Ising model on the stacked triangular lattice, with J₁, J₂, J₃′, J₄, J₅ and J₆

The infinite stacked triangular lattice consists of the integer points (x, y, z), with metric R² = x² + xy + y² + 2z². Each site has a spin σ = ±1, and H = Σ J σᵢσⱼ, counting each pair once, with couplings labelled by symmetry class.

class | R² | example | pairs per site
1 | 1 | (0,0,0) to (1,0,0) | 3
2 | 2 | (0,0,0) to (0,0,1) | 1
3′ | 3 | (0,0,0) to (1,1,0), Δz = 0 | 3
4 | 4 | (0,0,0) to (2,0,0) | 3
5 | 5 | (0,0,0) to (1,1,1) | 6
6 | 6 | (0,0,0) to (2,0,1) | 6

Bound the ground-state energy per site, E₀, for (J₁, J₂, J₃′, J₄, J₅, J₆) = (−5, −4, 3, 1, 2, 1), (4, 3, 1, 2, −2, 1), (3, 1, −1, 1, 1, 1), (3, −1, 1, 1, 1, 1) and (5, −2, −1, 1, 1, 2).

With spatial averages C = ⟨σᵢσⱼ⟩, the energy per site is E = 3J₁C₁ + J₂C₂ + 3J₃′C₃′ + 3J₄C₄ + 6J₅C₅ + 6J₆C₆. An inequality that holds in every state of a small cluster can be averaged over all the cluster's symmetry images. That makes it a linear constraint on these moments in any configuration, periodic or not. Below, a, b, c, … are the values on a cluster's sites, in order, and brackets give the classes of their pairs. Each step adds a constraint that the last optimum violates, and minimizes E again. The steps were picked from a wider search, with the final certificate known.

For (−5, −4, 3, 1, 2, 1), E = −15C₁ − 4C₂ + 9C₃′ + 3C₄ + 12C₅ + 6C₆. Term by term, E ≥ −49 at the moments (C₁, C₂, C₃′, C₄, C₅, C₆) = (1, 1, −1, −1, −1, −1).
On the triangle a (0,0,0), b (1,0,0), c (1,1,0) [ab, bc in class 1; ac in 3′], ⟨(a−b+c)²⟩ = 3 − 4C₁ + 2C₃′ ≥ 1, as the sum is odd, so L₁ = 1 − 2C₁ + C₃′ ≥ 0. It was −2 at the last optimum; now linear programming gives E ≥ −34 at (0, 1, −1, −1, −1, −1).
On the triangle a (0,0,0), b (0,2,0), c (2,0,1) [ab in 4; ac, bc in 6], (a+b+c)² ≥ 1 gives L₂ = 1 + C₄ + 2C₆ ≥ 0. It was −2; now E ≥ −28 at (0, 1, −1, −1, −1, 0).
On (0,1,0), (1,2,0), (2,0,1) [ab in 3′; ac, bc in 5], (a+b+c)² ≥ 1 gives L₃ = 1 + C₃′ + 2C₅ ≥ 0. It was −2; now E ≥ −25 at (1, 1, 1, −1, −1, 0).
On (0,0,0), (1,1,0), (0,0,1) [ac in 2; ab in 3′; bc in 5], (b+c−a)² ≥ 1 gives L₄ = 1 − C₂ − C₃′ + C₅ ≥ 0. It was −2; now E ≥ −19 at (1/3, 1, −1/3, −1, −1/3, 0).
The certificate is E + 19 = (15/2)L₁ + 3L₂ + (9/2)L₃ + 3L₄ + (1 − C₂), in which no term is negative. From above, a search of periodic cells suggests σ = −1 only where y ≡ 0, 1 mod 4 (4-site cell). Per cell 4 of 12, 0 of 4, 8 of 12, 8 of 12, 16 of 24 and 16 of 24 pairs are antiparallel, and the moments are (1/3, 1, −1/3, −1/3, −1/3, −1/3), so E₀ = −19.
Relative to the ordering energy (a uniformly random configuration’s energy minus this one’s), 19, the gap went 158%, 79%, 47%, 32%, 0, and dropping one constraint reopens it to 63% (L₁), 32% (L₂), 47% (L₃) or 32% (L₄). The simpler choice of σ = −1 only where z ≡ 0 mod 2 (2-site cell) has moments (1, −1, 1, 1, −1, −1), so the certificate's nonzero term is 1 − C₂ = 2, and it lies 2 above the lower bound.

For (4, 3, 1, 2, −2, 1), E = 12C₁ + 3C₂ + 3C₃′ + 6C₄ − 12C₅ + 6C₆. With L₁ to L₄, E ≥ −36 at (−1, −1, −1, −1, 1, 0).
On (0,0,0), (1,0,0), (0,1,0) [all pairs in class 1], (a+b+c)² ≥ 1 gives L₅ = 1 + 3C₁ ≥ 0. It was −2; now E ≥ −28 at (−1/3, −1, −1, −1, 1, 0).
On the sites of L₃, (a+b−c)² ≥ 1 gives L₆ = 1 + C₃′ − 2C₅ ≥ 0. It was −2; now E ≥ −22 at (−1/3, −1, 1, −1, 1, 0).
On the sites of L₄, (a−b+c)² ≥ 1 gives L₇ = 1 + C₂ − C₃′ − C₅ ≥ 0. It was −2; now E ≥ −18 at (−1/3, −1, −1/3, −1, 1/3, 0).
On (0,0,0), (2,0,0), (0,2,0) [all pairs in class 4], (a+b+c)² ≥ 1 gives L₈ = 1 + 3C₄ ≥ 0. It was −2; now E ≥ −16 at (−1/3, −1, −1/3, −1/3, 1/3, −1/3).
On (0,0,0), (2,0,0), (0,0,1) [ac in 2; ab in 4; bc in 6], (a+b+c)² ≥ 1 gives L₉ = 1 + C₂ + C₄ + C₆ ≥ 0. It was −2/3; now E ≥ −46/3 at (−1/3, −1/3, 1/9, −1/3, 5/9, −1/3).
On a (0,0,0), b (2,0,0), c (0,2,0), d (0,0,1), e (2,0,1) [ad, be in 2; ab, ac, bc, de in 4; ae, bd, cd, ce in 6], ⟨(a+b+c+d+e)²⟩ = 5 + 4C₂ + 8C₄ + 8C₆ ≥ 1, so L₁₀ = 1 + C₂ + 2C₄ + 2C₆ ≥ 0. It was −2/3; now E ≥ −44/3 at (−1/3, 1/3, 5/9, −1/3, 7/9, −1/3).
The certificate is E + 44/3 = 2L₂ + 4L₅ + 5L₆ + 2L₇ + (2/3)L₈ + L₁₀. Take σ = −1 only where x − y + 3z ≡ 0, 1, 3 mod 6 (6-site cell). Per cell 12 of 18, 2 of 6, 4 of 18, 12 of 18, 4 of 36 and 24 of 36 pairs are antiparallel, which matches the optimum, so E₀ = −44/3.
Relative to the ordering energy, 44/3, the gap went 145%, 91%, 50%, 23%, 9.1%, 4.5%, 0, and dropping one constraint reopens it to 9.1% (L₂), 55% (L₅), 50% (L₆), 9.1% (L₇), 9.1% (L₈) or 4.5% (L₁₀). For general couplings the multipliers are 3J₆ − J₂ − 2J₃′ − 2J₅ on L₂, J₁ on L₅, J₃′ − 2J₅ on L₆, −2J₃′ − 2J₅ on L₇, (3J₄ − J₂ − 2J₃′ − 2J₅ − 3J₆)/3 on L₈ and J₂ + 2J₃′ + 2J₅ on L₁₀. Varying J₆ alone, the proof holds for 1/3 ≤ J₆ ≤ 5/3. Above 5/3 the structure is beaten by σ = −1 only where y + z ≡ 0 mod 2 (2-site cell), with moments (−1/3, −1, −1/3, 1, 1/3, −1).

For (3, 1, −1, 1, 1, 1), E = 9C₁ + C₂ − 3C₃′ + 3C₄ + 6C₅ + 6C₆. With L₁ to L₁₀, E ≥ −16 at (−1/3, −1, 1, 1, −1, −1).
On (0,0,0), (0,1,0), (2,0,1) [ab in 1; bc in 5; ac in 6], (a+b+c)² ≥ 1 gives L₁₁ = 1 + C₁ + C₅ + C₆ ≥ 0. It was −4/3; now E ≥ −12 at (−1/3, −1, 1, −1/3, −1, 1/3).
The certificate is E + 12 = (1/2)L₄ + 2L₅ + (3/2)L₁₀ + 3L₁₁ + (5/2)(1 − C₃′) + (5/2)(1 + C₅). Take σ = −1 only where 2x − 2y + 3z ≡ 0, 1, 2 mod 6 (6-site cell). Per cell 12 of 18, 6 of 6, 0 of 18, 12 of 18, 36 of 36 and 12 of 36 pairs are antiparallel, which matches the optimum, so E₀ = −12.
Relative to the ordering energy, 12, the gap went 33%, 0, and dropping one constraint reopens it to 17% (L₅) or 33% (L₁₁). Dropping just L₄ or L₁₀ costs nothing. As C₆ = 1/3 − (1/3)L₅ + L₁₁ − (1 + C₅), any configuration within ε of E₀ has 1/3 − (2/5)ε ≤ C₆ ≤ 1/3 + (1/3)ε.

For (3, −1, 1, 1, 1, 1), E = 9C₁ − C₂ + 3C₃′ + 3C₄ + 6C₅ + 6C₆. With L₁ to L₁₁, E ≥ −10 at (−1/3, 1, −1, −1/3, 0, −1/3).
On a (2,−1,0), b (0,0,0), c (1,0,0), d (2,0,0), e (0,1,0), f (1,1,0), g (1,−1,1), k (0,0,1), l (1,0,1) [ac, ad, bc, be, cd, ce, cf, df, ef, gk, gl, kl in 1; bk, cl in 2; ag, al, bg, bl, cg, ck, dl, ek, el, fl in a further class 3, with R² = 3; ab, af, bf, de in 3′; ae, bd in 4; ak, dg, eg, fk in 5; dk, fg in 6], ⟨(a+b+c+d+e+f+g+k−l)²⟩ = 9 + 16C₁ + 8C₃′ + 4C₄ + 8C₅ + 4C₆ ≥ 1, so L₁₂ = 2 + 4C₁ + 2C₃′ + C₄ + 2C₅ + C₆ ≥ 0. It was −2; now E ≥ −38/5 at (−1/3, 1, −1/15, 1/5, −1/15, −3/5).
On a (0,0,0), b (2,0,0), c (1,1,0), d (0,0,1), e (1,1,1) [bc in 1; ad, ce in 2; be in 3; ac, de in 3′; ab in 4; ae, cd in 5; bd in 6], ⟨(b+c+d−a−e)²⟩ = 5 + 2C₁ − 4C₂ − 4C₃′ − 2C₄ + 4C₅ + 2C₆ − 2C₃ ≥ 1, so 2 + C₁ − 2C₂ − 2C₃′ − C₄ + 2C₅ + C₆ − C₃ ≥ 0. On a (1,−1,0), b (0,0,0), c (0,1,0), d (2,0,1), e (1,1,1) [ab, bc, de in 1; ce in 3; ac in 3′; ad, be, cd in 5; ae, bd in 6], ⟨(a+b+c+d+e)²⟩ = 5 + 6C₁ + 2C₃′ + 6C₅ + 4C₆ + 2C₃ ≥ 1, so 2 + 3C₁ + C₃′ + 3C₅ + 2C₆ + C₃ ≥ 0. Adding these two cancels C₃ and leaves L₁₃ = 4 + 4C₁ − 2C₂ − C₃′ − C₄ + 5C₅ + 3C₆ ≥ 0. It was −8/5; now E ≥ −7 at (−1/3, 1, 0, −1/3, 0, −1/3).
The certificate is E + 7 = (11/8)L₂ + (1/8)L₈ + (7/4)L₁₂ + (1/2)L₁₃. Take σ = −1 only where 2x − y ≡ 0, 1, 3, 6 mod 8 (8-site cell). Per cell 12 of 24, 0 of 8, 16 of 24, 16 of 24, 32 of 48 and 32 of 48 pairs are antiparallel, and the moments are (0, 1, −1/3, −1/3, −1/3, −1/3), so E₀ = −7.
Relative to the ordering energy, 7, the gap went 43%, 8.6%, 0, and dropping one constraint reopens it to 18% (L₂), 0.89% (L₈), 43% (L₁₂) or 8.6% (L₁₃). The simpler choice of σ = −1 only where y + z ≡ 0 mod 2 (2-site cell) has moments (−1/3, −1, −1/3, 1, 1/3, −1), so the certificate's nonzero terms are L₈ = 4, L₁₂ = 2/3 and L₁₃ = 8/3, and it lies (1/8)·4 + (7/4)·(2/3) + (1/2)·(8/3) = 3 above the lower bound.

For (5, −2, −1, 1, 1, 2), E = 15C₁ − 2C₂ − 3C₃′ + 3C₄ + 6C₅ + 12C₆. With L₁ to L₁₃, E ≥ −469/33 at (−1/3, −1/33, 1, 1/33, −1/33, −17/33).
On (0,0,0), (2,0,0), (0,1,0) [ac in 1; bc in 3′; ab in 4], (a−b+c)² ≥ 1 gives L₁₄ = 1 + C₁ − C₃′ − C₄ ≥ 0. It was −4/11; now E ≥ −785/57 at (−1/3, 7/57, 15/19, −7/57, −5/57, −25/57).
On a (0,0,0), b (2,0,0), c (1,1,0), d (0,2,0), e (0,0,1) [bc, cd in 1; ae in 2; ac in 3′; ab, ad, bd in 4; ce in 5; be, de in 6], ⟨(b+c+d+e−a)²⟩ = 5 + 4C₁ − 2C₂ − 2C₃′ − 2C₄ + 2C₅ + 4C₆ ≥ 1, so L₁₅ = 2 + 2C₁ − C₂ − C₃′ − C₄ + C₅ + 2C₆ ≥ 0. It was −8/19; now E ≥ −79/6 at (−1/3, 1/3, 1/2, −1/3, −1/6, −1/3).
On a (0,−1,0), b (−1,0,0), c (0,0,0), d (1,0,1), e (0,1,1) [ab, ac, bc, de in 1; cd, ce in 3; ad, be in 5; ae, bd in 6], ⟨(a+b+c+d+e)²⟩ = 5 + 8C₁ + 4C₅ + 4C₆ + 4C₃ ≥ 1, so 1 + 2C₁ + C₅ + C₆ + C₃ ≥ 0. On a (0,0,0), b (1,0,0), c (2,0,0), d (1,0,1), e (0,2,1) [ab, bc in 1; bd in 2; ad, cd in 3; de in 3′; ac in 4; be in 5; ae, ce in 6], ⟨(a+b+c−d+e)²⟩ = 5 + 4C₁ − 2C₂ − 2C₃′ + 2C₄ + 2C₅ + 4C₆ − 4C₃ ≥ 1, so 2 + 2C₁ − C₂ − C₃′ + C₄ + C₅ + 2C₆ − 2C₃ ≥ 0. Adding these two with weights 2 and 1 cancels C₃ and leaves L₁₆ = 4 + 6C₁ − C₂ − C₃′ + C₄ + 3C₅ + 4C₆ ≥ 0. It was −1; now E ≥ −35/3 at (−1/3, 1/3, 1, −1/3, 1/3, −1/3).
The certificate is E + 35/3 = 2L₂ + (2/3)L₅ + L₁₄ + 2L₁₆. Take σ = −1 only where 2x − 2y + 3z ≡ 0, 1, 4 mod 6 (6-site cell). Per cell 12 of 18, 2 of 6, 0 of 18, 12 of 18, 12 of 36 and 24 of 36 pairs are antiparallel, which matches the optimum, so E₀ = −35/3.
Relative to the ordering energy, 35/3, the gap went 22%, 18%, 13%, 0, and dropping one constraint reopens it to 2.3% (L₂), 4.6% (L₅) or 13% (L₁₆). Dropping just L₁₄ costs nothing. The simpler choice of σ = −1 only where x − y ≡ 0, 1 mod 4 (4-site cell) has moments (−1/3, 1, 1/3, −1/3, 1/3, −1/3), so the certificate's nonzero term is L₁₄ = 2/3, and it lies 2/3 above the lower bound.

The searches whose results were kept took 2 s.